Raising a lower bound a few Pauli strings at a time: 8 electrons in 6 orbitals of the molecule OC1=NN1Cl with its C–O–H angle at 95°

The molecule CHClN₂O (SMILES OC1=NN1Cl, with its heavy atoms numbered from the left), with its C–O–H angle set to 95°. Bond lengths in Å: C–N3 1.25; C–N4 1.38. We keep 8 electrons in 6 localized RHF/6-31G* orbitals, and freeze the other 38. Filled in the mean field: 1 = σ(C–N4), 2 = sp(N4), 3 = p(O), 4 = π(C–N3). Empty: 5 = π*(C–N3), 6 = σ*(C–N4).

We keep only the states in which each of the orbital pairs (1, 6) and (4, 5) holds one up and one down electron. Orbitals 2 and 3 stay full. Each electron is then a qubit, which is 0 in the first orbital of its pair and 1 in the second. Qubits 1 and 2 are the pairs' up electrons, and 3 and 4 their down electrons. Leaving out states can only raise the energy, so a lower bound for these qubits is not one for the whole active space. In Pauli strings, with rounded coefficients in millihartree and without its constant or any very small terms, H is defined as the average of this sum and its image under the exchange of qubits 1 ↔ 3 and 2 ↔ 4:
99 X1 − 1039 Z1 + 101 X2 − 450 Z2 + 63 X1X2 − 29 X1Z2 − 3 Y1Y2 − 7 Z1X2 + 2 Z1Z2 + 165 X1X3 − 30 X1Z3 + 18 Z1Z3 + 91 X1X4 − 40 X1Z4 − 9 Z1X4 + 7 Z1Z4 + 131 X2X4 − 85 X2Z4 + 22 Z2Z4

E₀ is the lowest eigenvalue of this H. Its energy is linear in the moments, the expectation values of Pauli strings. As H is real, we can take the state to be real, so that strings with an odd number of Y's have moment zero. We also average the state over the exchange, so that a string and its image have the same moment. Minimizing ⟨H⟩ over all values of the moments that meet a chosen set of necessary conditions is a semidefinite program, and gives a lower bound (the moment or sum-of-squares hierarchy, or bootstrap).

The conditions that we impose are:
- Box bounds: every moment is within ±1.
- The square O†O has ⟨O†O⟩ ≥ 0 for every real combination O of the operators in a chosen basis, so that their moment matrix ⟨A†B⟩ is positive semidefinite. The basis can hold 1 and any string on one or two qubits, times i if it has an odd number of Y's. Products follow from X² = Y² = Z² = 1, XY = iZ, YZ = iX and ZX = iY. A moment enters the program when it first appears in H or in a condition, so a larger basis can bring new unknowns. So we test a candidate on the known part of its matrix, leaving out the operators whose products with it are new moments.

This H is small enough to diagonalize, so we do that first. To make a trial state, we take the main kets of the exact lowest state, and optimize and round their amplitudes. This trial state, which we don't normalize, gives an upper bound. Its kets give the qubits in order, with Z = 1 on 0 and Z = −1 on 1.
ψ = 500|0000⟩ − 74|0101⟩ − 39|1010⟩ − 13|0110⟩ − 13|1001⟩ + 12|0100⟩ + 12|0001⟩ − 6|1100⟩ − 6|0011⟩ + 6|1111⟩ + 3|1101⟩ + 3|0111⟩
Its energy is U ≈ −1475.334, and its correlation energy, counted from its first ket, is 35. By the gap we mean U minus the lower bound, and by a gain or loss a rise or fall of the lower bound. We also use E₀ to judge our progress and decide when to stop.

We start with these operators in the basis:
Basis: 1
The bound is then −2391.

At each step we look for single operators or small groups that would rule out the current minimizer, and shortlist them, mainly by cheap estimates that use ψ. We try each candidate by solving again, and keep the one that raises the bound most per operator. Those that we show or work through are picked afterwards: the winner, and a sample that favours large gains and violations. Choices are made before rounding, and ties or very near ties are broken arbitrarily. Gains, losses and computed bounds follow from the rounded gaps, so a very small gain or loss shows as zero. Moments, matrix entries, weights and other diagnostics are each rounded from unrounded values, so they can disagree in the last digits, or show as zero when small. Numbers are computed in floating point unless they are called proved. Proved bounds are rounded outwards, and the windows between them come from the printed numbers, as do percentages. By the minimizer we mean the optimal moments, taken near their analytic centre if they aren't unique.

In tables, O combines the new operators, and perhaps some already in the basis, so that its square has a negative average at the minimizer.

Steps 1 to 5, showing only what we keep:
step | gap | add | O | ⟨O†O⟩ | in ψ | gain
1 | 916 | X2, Z4 | X2 − Z4 + 1 | −3.0 | 1.1 | 170
2 | 746 | X1, X3 | X1 + X3 − Z4 + 1 | −8.0 | 1.8 | 296
3 | 450 | iY3 | X3 + 0.7 X1 + 0.7 iY3 | −0.80 | 0.38 | 137
4 | 313 | X2X4 | Z4 − X2X4 − 1.4 | −1.6 | 0.49 | 113
5 | 199.8 | Z1X3 | X3 + iY3 − Z1X3 | −3.0 | 1.0 | 66.0

The dual solution is a certificate: it writes ⟨H⟩ as the bound plus nonnegative terms, such as weighted squares. A term's slack is its value in ψ, so the slacks add up to the gap and show where the bound, or ψ, falls short. In a tight certificate, an operator's square can therefore have a large weight only if the operator nearly annihilates ψ. A certificate's split into squares isn't unique, so squares that we quote in different places can come from different splits.

Step 6. The gap is 133.8. We try 51 candidates, and show 7.
Terms with most slack, taking at most one from each block: the square of iY3 − 0.85 Z4 + 0.77 X2 + 0.81 + … with weight 54 has 48; 22(1 + ⟨Z2Z4⟩) has 44.
(a) The minimizer has ⟨Z2Z4⟩ = −1 (0.99 in ψ) and ⟨Z2⟩ = 0.95. For O = Z2 + Z4 − 1,
⟨O†O⟩ = 3 + 2⟨Z2Z4⟩ − 4⟨Z2⟩ = 3.00 − 2.00 − 3.80 = −2.80, against 1.2 in ψ.
Adding Z2 would bring in the new moment ⟨Z1Z2X3⟩, and constrain ⟨Z2Z4⟩, whose box-bound term has slack 44. It gains 46.9.
(b) The minimizer has ⟨Z1Z4⟩ = −1 (0.94 in ψ) and ⟨Z1⟩ = 1.00. For O = Z1 + Z4 − 1,
⟨O†O⟩ = 3 + 2⟨Z1Z4⟩ − 2⟨Z1⟩ − 2⟨Z2⟩ = 3.00 − 2.00 − 2.00 − 1.90 = −2.90, against 1.0 in ψ.
Adding Z1 would bring in the new moment ⟨Z1X2X4⟩, and constrain ⟨Z1Z4⟩ and ⟨Z1X2⟩, whose box-bound terms have slack 14 + 7 = 21. It gains 20.6.
Gains from other candidates: Z3 → 12.5; Z1X4 → 42.6; iX2Y4 → 0.5; iY2X4 → 1.6; Z2Z4 → 40.0.
We keep Z2. To see why Z2 and the constant go together, note that Z2|0000⟩ = |0000⟩. So this ket of ψ is annihilated by Z2 − 1. Its square averages to 0.091 in ψ, against 1.0 for Z2 alone. The new certificate has Z2 in the square of Z2 + 0.73 X3 + 0.72 iY3 − 1.73 + …, with weight 33.

Step 7. The gap is 86.9. We try 50 candidates, and show 12.
(a) The minimizer has ⟨Z1X4⟩ = 1 (0.04 in ψ; coefficient −9 in ⟨H⟩, counting every term with this moment), ⟨X1X2⟩ = −1.00 (−0.01 in ψ; coefficient 63 in ⟨H⟩), ⟨X1⟩ = 0.00, ⟨Z1⟩ = 1.00, ⟨X2⟩ = 0 and ⟨X1Z3⟩ = 0.04. For O = Z1X3 − X3X4 − 0.6 X3 − 0.6,
⟨O†O⟩ = 2.72 − 2⟨Z1X4⟩ − 1.2⟨Z1⟩ − 1.2⟨X1Z3⟩ + 1.2⟨X2⟩ + 1.2⟨X1X2⟩ + 0.72⟨X1⟩ = 2.72 (diagonal) − 4.45 (cross terms) = −1.73, against 1.5 in ψ.
Adding X3X4 would bring in the new moments ⟨X1X2X3⟩ and ⟨X1X2Z4⟩, and constrain ⟨Z1X4⟩ and ⟨Z1X2⟩, whose box-bound terms have slack 9 + 7 = 16. It gains 44.2.
(b) The minimizer has ⟨Z1X2⟩ = 1 (0.04 in ψ; coefficient −7 in ⟨H⟩) and ⟨X2X4⟩ = −0.28. For O = Z3X4 − 0.8 X2X4 − 0.8,
⟨O†O⟩ = 2.28 − 1.6⟨Z1X4⟩ − 1.6⟨Z1X2⟩ + 1.28⟨X2X4⟩ = 2.28 − 1.60 − 1.60 − 0.36 = −1.28, against 1.8 in ψ.
Adding Z3X4 would bring in the new moments ⟨Z1X2X4⟩ and ⟨Z1X2Z4⟩, and constrain ⟨Z1X4⟩ and ⟨Z1X2⟩, whose box-bound terms have slack 9 + 7 = 16. It gains 43.1.
Gains from other candidates: Z1 → 25.2; Z3 → 27.3; X4 → 37.5; Z1X2 → 42.1; Z1Z2 → 4.6; Z1X4 → 40.1; Z1Z4 → 14.3; iY2Z4 → 34.0; iY3Z4 → 3.9; iZ3Y4 → 9.6.
We keep X3X4.

Step 8. The gap is 42.7. We try 51 candidates, and show 9.
Terms with most slack: the square of Z4 − 0.38 iY3 − 0.32 X3 − 0.89 + … with weight 152 has 18; 7.0(1 + ⟨Z1Z4⟩) has 14; 2.0(1 + ⟨Z1Z2⟩) has 3.9.
(a) The minimizer has ⟨X1X2X3⟩ = 0.62 (0.00 in ψ; coefficient 0 in ⟨H⟩) and ⟨Z1⟩ = 0.98. For O = Z1X3 − 0.8 X3 − 0.5 iY1X4,
⟨O†O⟩ = 1.89 − 1.6⟨Z1⟩ − ⟨X1X2X3⟩ = 1.89 − 1.57 − 0.62 = −0.30, against 0.32 in ψ.
Adding iY1X4 would bring in the new moments ⟨Y1Y4⟩ and ⟨Y1X2Y3⟩. It gains 2.0.
(b) The minimizer has ⟨Z1Z4⟩ = −1 (0.94 in ψ) and ⟨Z2⟩ = 0.91. For O = Z2 + Z3 − 1,
⟨O†O⟩ = 3 + 2⟨Z1Z4⟩ − 2⟨Z2⟩ − 2⟨Z1⟩ = 3.00 − 2.00 − 1.82 − 1.96 = −2.78, against 1.0 in ψ.
Adding Z3 would bring in the new moment ⟨Z1X2X4⟩, and constrain ⟨Z1Z4⟩ and ⟨Z1Z2⟩, whose box-bound terms have slack 13.6 + 3.9 = 17.5. It gains 20.1.
Gains from other candidates: Z1 → 19.8; Z3, Y3Y4 and Z3Z4 → 23.0; Z1Z4 → 14.9; Z2X3 → 17.3; Z2Z3 → 15.2; iY2X4 → 4.9; X3Z4 → 16.5.
We keep Z3. The new certificate has Z3 in the square of X3 + 0.91 iY3 − 0.17 Z3 + 0.16 X1 + 0.25 + …, with weight 370, and its cross terms with Z3 supply −20 of the coefficient −30 of ⟨X1Z3⟩ in ⟨H⟩.

If a square averages to −v at the minimizer, forcing it up to zero should raise the bound by about kv²/2, where k is its stiffness. A new operator often gains more than that, since it allows other squares too. One extra solve gives the stiffness of every square: 1/k = gᵀ(∇²Φ)⁻¹g, where g is the gradient of that average with respect to the independent moments, and Φ = −μ Σ log det is the interior-point solver's barrier, summed over the blocks and scalar inequalities, at the central path's point with μ = gap/200. These estimates can be a poor guide, so we leave them out at steps where box bounds account for much of the gap, and out of a step's table, or its set of worked examples, if that has an estimate far above the gap.

Step 9. The gap is 22.55. We try 50 candidates, and show 10.
Terms with most slack: the square of Z4 − 0.3 X2 − 0.28 iY3 − 0.91 + … with weight 152 has 17.
add | lowest eigenvector of the enlarged matrix | eigenvalue −v | eigenvector's square in ψ | k | kv²/2 | gain
iY1, iY2 | 0.6 iY1 − 0.6 iY2 + 0.4 X1 − 0.3 X2 + … | −0.63 | 0.16 | 140 | 28 | 18.35
iY2 | 0.5 Z4 − 0.5 iY2 − 0.5 X2 − 0.3 + … | −0.19 | 0.050 | 880 | 16 | 14.60
iY4 | 0.7 iY3 − 0.5 iY4 + 0.3 X3 + 0.3 Z1X3 + … | −0.56 | 0.30 | 140 | 22 | 9.54
Z1X2 | 0.5 Z1X2 − 0.4 X2 − 0.4 Z1X3 + 0.4 X3 + … | −0.11 | 0.023 | 95 | 0.57 | 1.05
X1Z3 | 0.7 X1 − 0.6 X1Z3 − 0.4 X3X4 − 0.2 Z2 + … | −0.16 | 0.14 | 51 | 0.65 | 1.09
iY1Z3 | 0.5 X1 + 0.5 iY1Z3 − 0.4 Z4 + 0.4 Z2 + … | −0.047 | 0.089 | 2900 | 3.2 | 4.27
iZ1Y4 | 0.8 Z4 − 0.4 Z2 − 0.3 X2 − 0.2 iZ1Y4 + … | −0.035 | 0.14 | 1100 | 0.67 | 1.10
iY2Z4 | 0.5 Z2 − 0.5 iY2Z4 − 0.4 X2 − 0.4 + … | −0.15 | 0.050 | 1100 | 12 | 12.26
iX3Y4 | 0.7 Z3 + 0.6 iX3Y4 + 0.3 X3X4 − 0.2 + … | −0.61 | 0.13 | 100 | 19 | 3.01
iY3X4 | 0.6 Z4 + 0.6 iY3X4 + 0.4 X3X4 − 0.2 X2 + … | −0.65 | 0.15 | 110 | 23 | 3.64
We keep iY2.

Step 10. The gap is 7.95. We try 50 candidates, and show 7.
Terms with most slack: the square of Z4 − 0.31 X2X4 − 0.18 iY2 − 1.04 + … with weight 160 has 3.4; 3.0(1 − ⟨Y1Y2⟩) has 2.9.
The off-diagonal moments that lower the minimizer's energy most, relative to ψ, are ⟨X1X2⟩ = −0.12 (−0.01 in ψ; coefficient 63 in ⟨H⟩), ⟨Y1Y2⟩ = 1 (0.03 in ψ; coefficient −3 in ⟨H⟩), ⟨X2Z4⟩ = 0.083 (0.054 in ψ; coefficient −85 in ⟨H⟩) and ⟨X1X4⟩ = −0.059 (−0.046 in ψ; coefficient 91 in ⟨H⟩).
add | O | ⟨O†O⟩ | in ψ | gain
Z1, iX1Y2, iY1X2 | Z1 − Z2 + iX1Y2 − iY1X2 | −3.3 | 0.14 | 3.54
X4 | X3 + 0.9 X2 + 0.9 iY3 + 0.7 iY2 + 0.4 X4 + 0.3 X1 | −0.090 | 0.046 | 4.36
iY1X2 | Z2 − 0.7 Z4 + 0.7 iY1X2 | −0.76 | 0.54 | 3.20
iY1Z2 | X2 + 0.7 iY2 − 0.7 iY1Z2 | −0.74 | 0.60 | 2.79
iX3Y4 | Z3 + 0.7 iX3Y4 − 0.7 | −0.80 | 0.55 | 3.14
iY3X4 | iY3X4 + 0.7 Z4 + 0.7 X3X4 | −0.80 | 0.55 | 3.21
iZ3Y4 | X3 + 0.7 iY3 − 0.7 iZ3Y4 | −0.80 | 0.55 | 3.09
We keep X4. The new certificate has X4 in the square of X2 + 0.94 iY2 + 0.39 X3 + 0.29 X4 + …, with weight 181, and its cross terms with X4 supply 106 of the coefficient 131 of ⟨X2X4⟩ in ⟨H⟩.

Step 11. The gap is 3.59. We try 51 candidates, and show 11.
Terms with most slack: 3.0(1 − ⟨Y1Y2⟩) has 2.9.
(a) The minimizer has ⟨Y1Y2⟩ = 1 (0.03 in ψ; coefficient −3 in ⟨H⟩) and ⟨Z1⟩ = 0.99. For O = Z3 + 0.7 iX3Y4 − 0.7,
⟨O†O⟩ = 1.98 − 1.4⟨Y1Y2⟩ − 1.4⟨Z1⟩ = 1.98 − 1.40 − 1.39 = −0.81, against 0.55 in ψ.
Adding iX3Y4 would bring in the new moments ⟨X1Y2Y4⟩ and ⟨X1Z2X4⟩, and constrain ⟨Y1Y2⟩, whose box-bound term has slack 2.90. It gains 2.98.
(b) For O = iY1 + 0.7 X1 − 0.7 iY2,
⟨O†O⟩ = 1.98 − 1.4⟨Z1⟩ − 1.4⟨Y1Y2⟩ = 1.98 − 1.39 − 1.40 = −0.81, against 0.55 in ψ.
Adding iY1 would bring in the new moment ⟨Y1Y3⟩, and constrain ⟨Y1Y2⟩, whose box-bound term has slack 2.90. It gains 3.06.
Gains from other candidates: iY4 → 2.94; X1Z2 and Z1X2 → 2.97; iZ1Y2 → 3.02; iX1Y3 → 0.28; X1X4 → 0.06; iY1Z4 and iY2Z4 → 2.82; X3Z4 and Z3X4 → 3.04; iY3X4 → 2.95; Z3Z4 → 2.84.
We keep iY1. Note that iY1|0000⟩ = −X1|0000⟩. So this ket of ψ is annihilated by iY1 + X1. Its square averages to 0.027 in ψ, against 1.0 for iY1 alone. The new certificate has iY1 in the square of X1 + iY1 − 0.18 Z3 + 0.1 Z4 + …, with weight 53.

Step 12. The gap is 0.530. We try 51 candidates, and show 13.
(a) The minimizer has ⟨Z1X2X4⟩ = −0.44 (−0.28 in ψ; coefficient 0 in ⟨H⟩) and ⟨Z2⟩ = 0.954. For O = X2X4 + 0.9 iX2Y4 + 0.4 Z3,
⟨O†O⟩ = 1.97 − 1.8⟨Z2⟩ + 0.8⟨Z1X2X4⟩ = 1.970 − 1.717 − 0.352 = −0.099, against 0.025 in ψ.
Adding iX2Y4 would bring in 4 new moments. It gains 0.236.
(b) The minimizer has ⟨Z1Z4⟩ = 0.890 (0.94 in ψ), ⟨Z1⟩ = 0.986 and ⟨X1X3⟩ = −0.16. For O = iY3 + 0.7 X3 − 0.3 iZ2Y3 + 0.1 X1,
⟨O†O⟩ = 1.59 − 1.4⟨Z1⟩ − 0.6⟨Z2⟩ + 0.42⟨Z1Z4⟩ + 0.14⟨X1X3⟩ = 1.5900 − 1.3804 − 0.5724 + 0.3738 − 0.0224 = −0.0114, against 0.012 in ψ.
Adding iZ2Y3 would bring in 4 new moments. It gains 0.323.
Gains from other candidates: Z1Z2 → 0.146; X1Z4 → 0.291; X1Z4 and iY1Z4 → 0.308; iX2Y3 → 0.109; X2Z3 → 0.295; Y2Y3 → 0.044; iY2Z3 → 0.312; Z2X3 → 0.301; Z2Z3 → 0.288; iY2X4 → 0.279; iX3Y4 → 0.044.
We keep iZ2Y3. The new certificate has iZ2Y3 in the square of X2 + 0.93 iY2 + 0.43 X3 − 0.06 iZ2Y3 + …, with weight 133.

Step 13. The gap is 0.207. We try 51 candidates, and show 6.
Terms with most slack: the square of X1 + 0.87 iY1 + 0.86 X3 + 0.7 iY3 + … with weight 81 has 0.10.
add | eigenvector | −v | in ψ | k | kv²/2 | gain
Z1X2 | 0.6 Z4 + 0.6 Z1X2 − 0.3 X2 − 0.3 + … | −0.10 | 0.012 | 2.0 | 0.010 | 0.029
iZ1Y3 | 0.7 Z1X3 + 0.6 iZ1Y3 − 0.3 X3 − 0.1 X1 + … | −0.0023 | 0.0020 | 2400 | 0.006 | 0.055
Z1Z4 | 0.6 Z1Z4 + 0.5 X2 + 0.5 iY2 − 0.2 Z4 + … | −0.10 | 0.007 | 2.2 | 0.011 | 0.017
iX2Y3 | 0.5 Z2 + 0.3 Z4 + 0.03 iX2Y3 − 0.8 + … | −0.00067 | 0.00085 | 270000 | 0.061 | 0.048
X2Z4 | 0.5 X2 − 0.5 iY1 − 0.5 X1 − 0.4 X2Z4 + … | −0.0019 | 0.00069 | 210 | <0.001 | 0.050
Z3X4 | 0.6 Z2 + 0.5 Z3X4 − 0.4 X4 − 0.2 + … | −0.10 | 0.011 | 2.2 | 0.011 | 0.028
We keep iZ1Y3. The new certificate has iZ1Y3 in the square of X1 + 0.94 iY1 − 0.24 iZ1Y3 + 0.23 iY3 + …, with weight 285.

Step 14. The gap is 0.152. We try 51 candidates, and show 10.
add | eigenvector | −v | in ψ | k | kv²/2 | gain
Z1 | 0.6 X2 + 0.5 iY2 − 0.4 Z1 + 0.3 Z3 + … | −0.0028 | 0.00077 | 2500 | 0.010 | 0.030
Z1X2 | 0.6 Z4 + 0.6 Z1X2 − 0.3 X2 − 0.2 + … | −0.091 | 0.012 | 1.7 | 0.007 | 0.012
iY1X3 | 0.6 iY1 + 0.6 X1 − 0.3 Z3 − 0.05 iY1X3 + … | −0.00029 | 0.00046 | 23000 | 0.001 | 0.021
iY1X4 | 0.5 Z4 + 0.3 Z2 + 0.03 iY1X4 − 0.8 + … | −0.00058 | 0.00091 | 330000 | 0.056 | 0.027
Z1Z4 | 0.6 Z1Z4 + 0.5 X2 + 0.5 iY2 − 0.3 Z3 + … | −0.084 | 0.0057 | 2.1 | 0.007 | 0.026
iX2Y3 | 0.4 Z2 + 0.3 Z4 + 0.03 iX2Y3 − 0.8 + … | −0.00067 | 0.00077 | 220000 | 0.049 | 0.047
X2Z3 | 0.6 X1 + 0.6 iY1 − 0.4 X2 + 0.1 X2Z3 + … | −0.00040 | 0.00038 | 12000 | 0.001 | 0.006
iX3Y4 | 0.6 iZ2Y3 − 0.5 X3X4 − 0.5 iX3Y4 − 0.2 iY3 + … | −0.034 | 0.054 | 2.4 | 0.001 | 0.020
X3Z4 | 0.7 iZ1Y3 + 0.6 Z1X3 + 0.3 iY3 + 0.05 X3Z4 + … | −0.00019 | 0.00036 | 14000 | <0.001 | 0.001
iZ3Y4 | 0.6 iZ1Y3 − 0.4 iY3 − 0.3 X4 − 0.3 iZ3Y4 + … | −0.00063 | 0.0010 | 4500 | 0.001 | 0.008
We keep iX2Y3.

With 16 operators added, the bound is −1475.439 and the gap is 0.105. We stop here to keep the program small.

Putting every allowed operator into the basis would leave a gap of 0.008.

To see which of the first 13 choices still matter, we take each out of the final basis in turn:
operators | gain when added | loss if removed now
X2, Z4 | 170 | 56.2
X1, X3 | 296 | 47.3
iY3 | 137 | 0.425
X2X4 | 113 | 3.58
Z1X3 | 66.0 | 0.005
Z2 | 46.9 | 43.9
X3X4 | 44.2 | 0.034
Z3 | 20.1 | 1.566
iY2 | 14.60 | 14.88
X4 | 4.36 | 3.63
iY1 | 3.06 | 3.15
iZ2Y3 | 0.323 | 0.260
iZ1Y3 | 0.055 | 0.054

The sum-of-squares certificate for the conditions that we chose, rounded to rational numbers and verified in exact arithmetic, proves E₀ ≥ −1475.439. These are some of its main squares:
weight | operator | slack
410 | X1 + 0.95 iY1 + 0.22 iY3 + 0.21 X3 + … | 0.027
178 | X2 + 0.96 iY2 + 0.28 X4 + 0.28 + … | 0.017
102 | iY3 + 0.91 X3 − 0.14 iY1 + 0.13 + … | 0.016
15 | Z2 + 0.44 Z4 − 0.43 X2X4 − 1.47 + … | 0.043
5.2 | Z1X3 + 0.95 iZ1Y3 + 0.15 iY1 − 0.05 iY2 + … | 0.002
Note that X1|0000⟩ = −iY1|0000⟩. So this ket of ψ is annihilated by X1 + iY1. Its square averages to 0.027 in ψ, against 1.0 for X1 alone.
Note that X2|0000⟩ = −iY2|0000⟩. So this ket of ψ is annihilated by X2 + iY2. Its square averages to 0.091 in ψ, against 1.0 for X2 alone.
Note that iY3|0000⟩ = −X3|0000⟩. So this ket of ψ is annihilated by iY3 + X3. Its square averages to 0.027 in ψ, against 1.0 for iY3 alone.

With the trial state, we have proved −1475.439 ≤ E₀ ≤ −1475.333, a window of 0.106, or 0.30% of ψ's correlation energy. Our earlier diagonalization gave E₀ ≈ −1475.341, so the lower bound is off by 0.098 and the upper by 0.008.